Lowest level of a ridge on a quantum well with 100 meV barriers

In this cross-section the outer rectangles reach to infinity. The inner column is 4 nm wide, and the inner rows, from the top, 6 and 3 nm high.

  1    2    3
  4   [5]   6
 [7]  [8]  [9]
 10   11   12

Brackets mark the well material, with V = 0 and effective mass m = 0.35. Elsewhere V = 100 meV and m = 0.4. Bound the lowest level E of −∇·c∇ + V in the plane, where c = (38.1/m) meV·nm², and its binding energy below the continuum of the quantum wells. Then bound the probabilities of some well-occupied rectangles.

Bounds, including those on the binding energy and probabilities, are rounded outwards (lower ones down, upper ones up). Gaps, binding energies and the probabilities' ranges come from the printed bounds.

In meV and nm, c = 108.9 in the well and 95.25 outside. Motion along any one column or row costs at least that line's one-dimensional lowest level ε.

line | well widths | ε ≥
column 1, 4, 7, 10 | 3 nm | 37.4
column 2, 5, 8, 11 | 9 nm | 8.4
column 3, 6, 9, 12 | 3 nm | 37.4
row 1, 2, 3 | no well | 100
row 4, 5, 6 | 4 nm | 26.9
row 7, 8, 9 | unbounded | 0
row 10, 11, 12 | no well | 100

The outermost lines put the continuum's edge between 37.4446 and 37.4447. With ε as the potential along the other axis, and the smaller c throughout, the adiabatic bound is E ≥ 22.9 by columns and 23.3 by rows. Hard walls around a 4×9 nm rectangle give E ≤ 108.9×97π²/1296 ≤ 80.5, too high to show binding.

Hersch's method gives each shared border its own number p, and adds p∫ψ² over that border to the energy on one side and −p∫ψ² on the other, which changes nothing in total. Each rectangle then separates into intervals with these Robin coefficients at their ends (c∂ψ/∂n + pψ = 0), and E is at least the lowest rectangle's level. The table gives each interval's two coefficients and its ground state, with rounded constants and coordinates measured within the rectangle, and adds up the exact levels, each rounded down.

rectangle | x ends: ground state | y ends: ground state | level ≥
1 | (open, −77): exp(0.808x) | (−31, open): exp(−0.325y) | 100 − 62.3 − 10.1 = 27.6
2 | (77, 77): sin(0.506x + 0.56) | (−96, open): exp(−1.01y) | 100 + 24.3 − 96.8 = 27.5
3 | (−77, open): exp(−0.808x) | (−31, open): exp(−0.325y) | 100 − 62.3 − 10.1 = 27.6
4 | (open, −68): exp(0.714x) | (−47, 31): cosh(0.494(6−y) + 0.79) | 100 − 48.6 − 23.3 = 28.1
5 | (68, 68): cos(0.465x − 0.93) | (−5, 96): sin(0.187(6−y) + 0.21) | 23.5 + 3.7 = 27.2
6 | (−68, open): exp(−0.714x) | (−47, 31): cosh(0.494(6−y) + 0.79) | 100 − 48.6 − 23.3 = 28.1
7 | (open, −22): exp(0.202x) | (82, 47): cos(0.541y − 0.95) | −4.5 + 31.8 = 27.3
8 | (22, 22): cos(0.298x − 0.60) | (86, 5): sin(0.404y + 0.47) | 9.6 + 17.7 = 27.3
9 | (−22, open): exp(−0.202x) | (82, 47): cos(0.541y − 0.95) | −4.5 + 31.8 = 27.3
10 | (open, −13): exp(0.136x) | (open, −82): exp(0.861y) | 100 − 1.8 − 70.6 = 27.6
11 | (13, 13): cos(0.250x − 0.50) | (open, −86): exp(0.903y) | 100 + 5.9 − 77.7 = 28.2
12 | (−13, open): exp(−0.136x) | (open, −82): exp(0.861y) | 100 − 1.8 − 70.6 = 27.6

Hence E ≥ 27.2, set by rectangle 5. Subdividing tightens this. Each row below uses the optimal p on its grid for the lower bound, and Rayleigh–Ritz with piecewise biquadratic functions for the upper one. Those end in exponential tails.

parts per inner side | per open side | numbers p | lower | upper | gap/binding | time
1 | 1 | 17 | 27.45 | 30.64 | 36% | 9 ms
2 | 2 | 82 | 28.11 | 28.64 | 5.9% | 20 ms
4 | 4 | 356 | 28.35 | 28.50 | 1.7% | 50 ms
8 | 8 | 1480 | 28.441 | 28.476 | 0.39% | 0.2 s
16 | 17 | 6484 | 28.4655 | 28.4740 | 0.095% | 1.2 s

It binds by 8.9706 to 8.9792 meV (the table divides by the first), where the adiabatic bound allows 14.2 and the certificate 10.3.

Add a potential ±v where the ground state has probability P. As a trial state it gives E(±v) ≤ E ± vP, so with E ≤ 28.4740, Hersch's lower bounds on E(+v) and E(−v) confine P.

place | v | E(+v) ≥ | E(−v) ≥ | proved range of P | best trial state
5 | 2 | 29.1793 | 27.6457 | 35.2% to 41.5% | 38.3%
8 | 2 | 29.0308 | 27.8255 | 27.8% to 32.5% | 30.2%
7 | 2 | 28.6369 | 28.2197 | 8.1% to 12.8% | 10.3%
4 | 5 | 28.6122 | 28.2577 | 2.7% to 4.4% | 3.6%
the barrier | 5 | 28.9678 | 27.8886 | 9.8% to 11.8% | 10.8%